Temple and Schur bounds for Fe₃Mn₂ as a centred tetrahedron

Sites 1, 2, 5 are Fe³⁺ (s = 5/2); sites 3, 4 are Mn³⁺ (s = 2). H = Σ J Sᵢ·Sⱼ over 10 bonds (model values, cm⁻¹):
J = 40 on 1–2
J = 30 on 3–5, 4–5
J = 25 on 2–4
J = 20 on 1–3, 1–4, 1–5, 2–3, 2–5
J = 10 on 3–4
Bound E(S), the lowest energy of total spin S, and find the ground state's spin.

Bounds are rounded outwards (lower ones down, upper ones up), and the squared elements w and the terms of Schur's sum are rounded up. Errors and differences come from the printed numbers.

With S(…) summing spins, H is H₀ = 40 S₁·S₂ + 10 S₃·S₄ + 30 S(3,4)·S₅ + 20 S(1,2)·S(3,4,5) plus V = 5 S₂·S₄. If S(1,2), S(3,4) and S(3,4,5) have spins a, b and c, H₀ has Kambe's levels ε = 10 a(a+1) − 10 b(b+1) + 5 c(c+1) + 10 S(S+1) − 541.25. Also 5 S₂·S₄ ≥ −5×2×(5/2 + 1) = −35.

By Weyl, a sector's nth level is at least its nth ε − 35; ρ is this bound for n = 2. Its first Kambe state has ⟨H⟩ = η ≥ E, where each bond of V adds J × projection factors × the dot product of the groups it joins. V's squared elements w to other states follow from 6j symbols, and only nonzero ones are listed. Temple gives E ≥ η − Σw/(ρ − η) if η < ρ. The Schur complement gives E ≥ L if L < ρ and Σ w/(ε − 35 − L) ≤ η − L.

S = 1/2, 38 multiplets: (a, b, c) = (1, 4, 3/2) at ε = −695, (2, 4, 3/2) at −655, (0, 3, 1/2) at −650, (1, 3, 1/2) at −630, …
  η = −695 + 5×(1/2)×(−5/2) = −701.25, and ρ = −690.
  To (2, 4, 3/2) at −655: w = 5²×2 = 50
  To (0, 3, 1/2) at −650: w = 5²×15/4 = 93.75
  To (1, 3, 1/2) at −630: w = 5²×3/28 < 2.679
  To (2, 4, 5/2) at −630: w = 5²×4 = 100
  To (1, 3, 3/2) at −615: w = 5²×15/112 < 3.349
  To (2, 3, 3/2) at −575: w = 5²×6/35 < 4.286
  To (2, 3, 5/2) at −550: w = 5²×4/35 < 2.858
  Temple: E ≥ −701.25 − 256.922/11.25 ≥ −724.09.
  Schur: L = −709.93 works, as 50/19.93 + 93.75/24.93 + 2.679/44.93 + 100/44.93 + 3.349/59.93 + 4.286/99.93 + 2.858/124.93 ≤ 2.509 + 3.761 + 0.06 + 2.226 + 0.056 + 0.043 + 0.023 = 8.678 ≤ 8.68.

S = 3/2, 70 multiplets: (a, b, c) = (0, 4, 3/2) at ε = −685, (1, 4, 3/2) at −665, (1, 4, 5/2) at −640, (2, 4, 3/2) at −625, …
  η = −685 + 0 = −685, and ρ = −700.
  To (1, 4, 3/2) at −665: w = 5²×175/16 < 273.5
  To (1, 4, 5/2) at −640: w = 5²×175/48 < 91.15
  To (1, 3, 1/2) at −600: w = 5²×15/8 = 46.875
  To (1, 3, 3/2) at −585: w = 5²×15/16 < 23.44
  To (1, 3, 5/2) at −560: w = 5²×5/48 < 2.605
  Temple fails, as η ≥ ρ.
  Schur: L = −711.72 works, as 273.5/11.72 + 91.15/36.72 + 46.875/76.72 + 23.44/91.72 + 2.605/116.72 ≤ 23.337 + 2.483 + 0.611 + 0.256 + 0.023 = 26.71 ≤ 26.72.

Diagonalization certifies −705.8391 ≤ E(1/2) ≤ −705.8390. Errors from that upper end, relative to η − E ≈ −701.25 + 705.839 = 4.589, with Schur and Ritz keeping the lowest Kambe states exactly:
  Weyl: ≥ −730 (526%)
  Temple: ≥ −724.09 (398%)
  1 state: ≥ −709.93 (89%), ≤ −701.25 (100%)
  2 states: ≥ −708.73 (63%), ≤ −702.62 (70%)
  3 states: ≥ −706.64 (17%), ≤ −704.29 (34%)
  5 states: ≥ −705.895 (1.2%), ≤ −705.67 (3.7%)
  10 states: ≥ −705.8483 (0.20%), ≤ −705.793 (1.0%)
  17 states: ≥ −705.8392 (<0.01%), ≤ −705.8381 (0.020%)
Second-order perturbation theory, −701.25 − 50/40 − 93.75/45 − 2.679/65 − 100/65 − 3.349/80 − 4.286/120 − 2.858/145 ≈ −706.26, is too low by 9.2% of η − E.

For other spins Weyl gives E(5/2) ≥ −650 from (1, 4, 3/2), E(7/2) ≥ −555 from (1, 4, 5/2), E(9/2) ≥ −430 from (1, 4, 7/2), and no less for the rest. That leaves S = 1/2 and 3/2 open. With every sector diagonalized, E(1/2) ≤ −705.839 and any other spin has E ≥ −697.619, so 1/2 is lowest, by at least 8.22 cm⁻¹.